Stability against breakup of t π⁺ d̄ p̄

Four point charges move in continuous three-dimensional space, with H = Σ pᵢ²/2mᵢ + Σᵢ<ⱼ qᵢqⱼ/rᵢⱼ and ħ = 1. Particles 1 to 4 are t, d̄, p̄, π⁺, with charges +1, −1, −1, +1 and masses 26.58, 17.75, 8.88, 1.321 in muon masses, so that energies are in muonic hartree. Only Coulomb forces act, and nothing decays. E is the bottom of the spectrum, at zero total momentum. Labels such as 12 name groups of particles. Is there a bound state, and by how much?

All bounds are rounded outwards (lower ones down, upper ones up). Percentages come from the printed numbers and, except the first trial function's, are rounded down.

By the HVZ theorem the continuum starts at the lowest breakup into two fragments. A trial energy proves binding only against lower bounds on those. A fragment with no attraction counts as 0, and a pair with attraction −g/r and ν = 1/mᵢ + 1/mⱼ has −g²/(2ν). Triples are bounded below by a verified local energy (Barta) or by their pairs. Upper bounds come from Gaussians or from their own breakups. Rounded outwards:
12 (t d̄): g = 1, ν = 1/26.58 + 1/17.75, energy [−5.321397, −5.321396]
13 (t p̄): g = 1, ν = 1/26.58 + 1/8.88, energy [−3.328122, −3.328121]
24 (d̄ π⁺): g = 1, ν = 1/17.75 + 1/1.321, energy [−0.614749, −0.614748]
34 (p̄ π⁺): g = 1, ν = 1/8.88 + 1/1.321, energy [−0.574968, −0.574967]
123 (t d̄ p̄): [−5.329640, −5.321396], not shown to be below its pair 12
124 (t d̄ π⁺): [−5.329120, −5.321396], not shown to be below its pair 12
134 (t p̄ π⁺): [−3.334240, −3.328121], not shown to be below its pair 13
234 (d̄ p̄ π⁺): [−0.658545, −0.656547], at least 6.7% below its pair 24

The breakups are:
fragments | their charges | energy
12 + 34 | 0, 0 | [−5.896365, −5.896363]
124 + 3 | +1, −1 | [−5.329120, −5.321396]
123 + 4 | −1, +1 | [−5.329640, −5.321396]
13 + 24 | 0, 0 | [−3.942871, −3.942869]
134 + 2 | +1, −1 | [−3.334240, −3.328121]
234 + 1 | −1, +1 | [−0.658545, −0.656547]
14 + 23 | +2, −2 | 0
The lowest is 12 + 34.

A first trial function is exp(−Σ aᵢⱼrᵢⱼ²), with a₁₂ = 32, a₁₃ = 0.084, a₂₄ = 0.0073, a₃₄ = 0.37 and the rest zero. Its kinetic energy is (3/2)Σaν ≈ (3/2)(32 × 0.09396 + 0.084 × 0.1502 + 0.0073 × 0.8133 + 0.37 × 0.8696) ≈ 5.02. Each ⟨1/r⟩ is √(8/(πΩ)), where Ω is the pair's resistance in a network of conductances aᵢⱼ: Ω₁₂ = 0.03124, Ω₁₃ = 10.97, Ω₁₄ = 13.20, Ω₂₃ = 11.00, Ω₂₄ = 13.23, Ω₃₄ = 2.655. The potential energy is −9.028 − 0.4818 + 0.4392 + 0.4811 − 0.4387 − 0.9793 ≈ −10.01. The total, about −4.99, is 15% short of −5.896365.

Sums of such Gaussians, with every aᵢⱼ locally optimized as a random search adds terms, under a growing cap on their widths, give in ball arithmetic the upper bounds U. Margins are relative, and rounded down.
Gaussians | U | margin below −5.896365 | seconds
1 | −5.0020 | −15.2% | 0.1
3 | −5.7750 | −2.06% | 0.5
8 | −5.8827 | −0.232% | 1.4
20 | −5.895453 | −0.0155% | 3.0
60 | −5.896171 | −0.00330% | 6.4
200 | −5.896296 | −0.00118% | 21

The best U stays 6.7×10⁻⁵ above the fragments' upper bound, with ⟨r₂₄⟩ = 46 in the last trial state. So no binding is found, though these bounds don't exclude it. A separate splitting of H into triples gives E ≥ −6.061, so the binding energy is at most 0.165.